Ising model on the Lieb lattice: how to share the energy among clusters

The infinite Lieb lattice consists of the integer points (x, y) with no odd coordinate (type A) or one (type B), with metric R² = x² + y². Each site has a spin σ = ±1, and H = Σ J σᵢσⱼ, counting each pair once, with couplings labelled by symmetry class.

class | R² | example | pairs per site
1 | 1 | (0,0) to (1,0), A–B | 4/3
2 | 2 | (1,0) to (0,1), B–B | 4/3
3 | 4 | (0,0) to (2,0), A–A | 2/3

Bound the ground-state energy per site, E₀, for (J₁, J₂, J₃) = (4, 1, 1), (5, 2, 2) and (12, 7, −4).

With spatial averages C = ⟨σᵢσⱼ⟩, the energy per site is E = (4/3)J₁C₁ + (4/3)J₂C₂ + (2/3)J₃C₃. If a cluster's energy ε averages to E over its symmetry images, then E₀ ≥ min ε. Equal shares divide each coefficient by the number of such terms in the cluster. Optimized shares, from a linear program, move weight between terms that are congruent under the lattice's symmetries. Consistent marginals also allow differences of congruent products that are not in H, which average to zero too. Every bound is checked exactly on all states. The clusters need not be nested, and a site's letter also stands for its value.

sites | cluster | terms in C₁, C₂, C₃ | states up to symmetry
5 | a (0,−1), b (0,0), c (1,0), d (2,0), e (0,1) | 4, 2, 1 | 24
8 | a (0,0), b (1,0), c (2,0), d (0,1), e (2,1), f (0,2), g (1,2), k (2,2) | 8, 4, 4 | 51
9 | a (0,−2), b (0,−1), c (−2,0), d (−1,0), e (0,0), f (1,0), g (2,0), k (0,1), l (0,2) | 8, 4, 4 | 110
13 | a (−2,−2), b (0,−2), c (2,−2), d (0,−1), e (−2,0), f (−1,0), g (0,0), k (1,0), l (2,0), m (0,1), o (−2,2), p (0,2), r (2,2) | 8, 4, 12 | 1236

The 5-site cluster can be checked by hand. The table below lists its states up to symmetry and a flip of all spins, with their sums of the terms in C₁, C₂, C₃, and their energies.
For (4, 1, 1), equal shares for (C₁, C₂, C₃) are (4/3, 2/3, 2/3), which gives ε₁ ≥ −14/3. Adding −(2/3)cd + (2/3)bc, which averages to 0, gives ε₁′ ≥ −10/3.
For (5, 2, 2), equal shares are (5/3, 4/3, 4/3), which gives ε₂ ≥ −22/3. Adding −cd − (1/3)(ab + be) + (5/3)bc, which averages to 0, gives ε₂′ ≥ −4.
For (12, 7, −4), equal shares are (4, 14/3, −8/3), which gives ε₃ ≥ −44/3. Adding −(4/3)cd + (4/3)bc, which averages to 0, gives ε₃′ ≥ −12.

abcde | sums of its terms | 3ε₁ | 3ε₁′ | 3ε₂ | 3ε₂′ | 3ε₃ | 3ε₃′
+++++ | 4, 2, 1 | 22 | 22 | 32 | 32 | 68 | 68
++++− | 2, 0, 1 | 10 | 10 | 14 | 16 | 16 | 16
+++−+ | 2, 2, −1 | 10 | 14 | 14 | 20 | 60 | 68
+++−− | 0, 0, −1 | −2 | 2 | −4 | 4 | 8 | 16
++−++ | 0, −2, 1 | −2 | −2 | −4 | −8 | −36 | −36
++−+− | −2, 0, 1 | −6 | −6 | −6 | −8 | −32 | −32
++−−+ | 2, −2, −1 | 2 | −2 | −2 | −12 | 4 | −4
++−−− | 0, 0, −1 | −2 | −6 | −4 | −12 | 8 | 0
+−+++ | −2, 2, −1 | −6 | −10 | −6 | −12 | 12 | 4
+−+−+ | −4, 2, 1 | −10 | −10 | −8 | −8 | −28 | −28
+−−++ | −2, −2, −1 | −14 | −10 | −22 | −12 | −44 | −36
+−−−+ | 0, −2, 1 | −2 | −2 | −4 | 0 | −36 | −36

For (4, 1, 1), take σ = −1 on type A and σ = +1 on type B. Its moments (C₁, C₂, C₃) are (−1, 1, 1), so E₀ ≤ −10/3. The table gives a lowest state of each cluster under equal shares, and its lower bounds. Gaps, in brackets, are relative to the ordering energy (a uniformly random configuration’s energy minus this one’s), 10/3. Consistent marginals gain nothing over optimized shares on these clusters. An entry “same” repeats the bound to its left.

sites | lowest state | equal | optimized
5 | +−−++ | −14/3 (40%) | −10/3
8 | +−+−−+−+ | −10/3 | same
9 | +−−+++−−+ | −4 (20%) | −10/3
13 | +−++−+−+−++−+ | −38/9 (27%) | −10/3

So E₀ = −10/3. On 5 sites equal shares pick +−−++, which, averaged over the cluster's symmetries, gives ⟨bc⟩ = 1 but ⟨cd⟩ = −1, although these are congruent.

For (5, 2, 2), take σ = −1 only at (0,0), (0,1), (0,3), with periods (2,2), (2,−2) (6-site √2×√2 cell). Its moments are (0, −1, −1), so E₀ ≤ −4. Gaps, in brackets, are relative to the ordering energy, 4. Consistent marginals gain nothing over optimized shares on these clusters.

sites | lowest state | equal | optimized
5 | +−−++ | −22/3 (83%) | −4
8 | ++−−−−++ | −4 | same
9 | +−−+++−−+ | −6 (50%) | −4
13 | +++−−+++−−+++ | −6 (50%) | −4

So E₀ = −4.

For (12, 7, −4), take σ = +1 only where x ≡ 1 mod 2 (3-site cell). Its moments are (0, −1, 1), so E₀ ≤ −12. Gaps, in brackets, are relative to the ordering energy, 12. Consistent marginals gain nothing over optimized shares on these clusters.

sites | lowest state | equal | optimized
5 | +−−++ | −44/3 (22%) | −12
8 | +++−−+++ | −12 | same
9 | +−−+++−−+ | −52/3 (44%) | −12
13 | +++−−+++−−+++ | −52/3 (44%) | −12

So E₀ = −12.

The linear programs for the two largest clusters took 0.05 s on 9 sites and 0.4 s on 13 sites.